A stack of three layers of electrons and holes

Fermions with the Coulomb interaction fill parallel planes, each with density 1/(πr_s²) and a neutralizing background in that plane, with no tunnelling. In Hartree units, we bound the ground-state energy per particle, ε, for d = 8, 20 and 40.

Layer | Height z | Charge | r_s | Flavours | Principal masses
1 | 0 | −1 | 15 | 2 | 1
2 | d | 1 | 15 | 2 | 1, 4
3 | 3d | 1 | 15 | 4 | 2, 18

Bounds on ε are rounded outwards (lower ones down, upper ones up). Gaps and the trial's gain come from the printed numbers.

A layer with ν flavours has kinetic energy at least t = 1/(ν m r_s²), and its Fermi sea has the exchange energy −8/(3π√ν r_s), with m the masses' geometric mean and exchange reduced by the ellipse. From above, each layer is independently a sea, a polarized sea or a crystal (a polarized determinant of Gaussians on a triangular lattice). Let x be its share of the particles.

Layer | Share x | t | Exchange | Best state | Kinetic | Potential
1 | 1/3 | 0.00222 | −0.0400 | crystal | 0.00890 | −0.06627
2 | 1/3 | 0.00111 | −0.0388 | crystal | 0.00657 | −0.06753
3 | 1/3 | 0.000185 | −0.0263 | crystal | 0.00405 | −0.06939
So Σxt = 0.00117 and ε ≤ −0.0612.

From below (Onsager, Lieb–Narnhofer), smear each charge of layer i, and its background, over a ball of radius Rᵢ, and let zᵢⱼ be the layers' distances. By Newton's theorem that can only lower repulsion, and leaves attraction alone if Rᵢ + Rⱼ ≤ zᵢⱼ. The smeared energy is positive, once the self-energies 3x/(5R) are added. A sheet's potential is −2πn|z|, so unsmearing the backgrounds costs xᵢ⟨|zᵢⱼ + h − h′| − zᵢⱼ⟩/r_s,j² for each ordered pair of layers, h and h′ being heights in their balls. Within a layer that's 18xR/(35r_s²). For hollow shells 3/5 and 18/35 become 1/2 and 2/3.

d = 8 | 1 | 2 | 3
R | 4 | 4 | 16
R/r_s | 0.27 | 0.27 | 1.1
self-energy | 0.05000 | 0.05000 | 0.01250
own background | 0.00305 | 0.00305 | 0.01219
Opposite charges about touch for 1–2 (4 + 4 ≤ 8). The overlap 2–3 (4 + 16 > 16) costs 0.00002. So ε ≥ 0.00117 − 0.11250 − 0.01829 − 0.00002, which certifies −0.1297.

d = 20 | 1 | 2 | 3
R | 10 | 10 | 16.2
R/r_s | 0.67 | 0.67 | 1.1
self-energy | 0.02000 | 0.02000 | 0.01235
own background | 0.00762 | 0.00762 | 0.01234
Opposite charges about touch for 1–2 (10 + 10 ≤ 20). No two layers' balls overlap. So ε ≥ 0.00117 − 0.05235 − 0.02758, which certifies −0.0788.

d = 40 | 1 | 2 | 3
R | 16.2 | 16.2 | 16.2
R/r_s | 1.1 | 1.1 | 1.1
self-energy | 0.01235 | 0.01235 | 0.01235
own background | 0.01234 | 0.01234 | 0.01234
No two layers' balls overlap. So ε ≥ 0.00117 − 0.03705 − 0.03702, which certifies −0.0729.

ε ≥ | d = 8 | d = 20 | d = 40
equal shells | −0.1357 (R = 4) | −0.0785 (R = 10) | −0.0759 (R = 13)
unequal shells | −0.1158 | −0.0776 | −0.0759
unequal balls | −0.1297 | −0.0788 | −0.0729
best gap/0.0624, the trial's gain over Σxt | 88% | 26% | 19%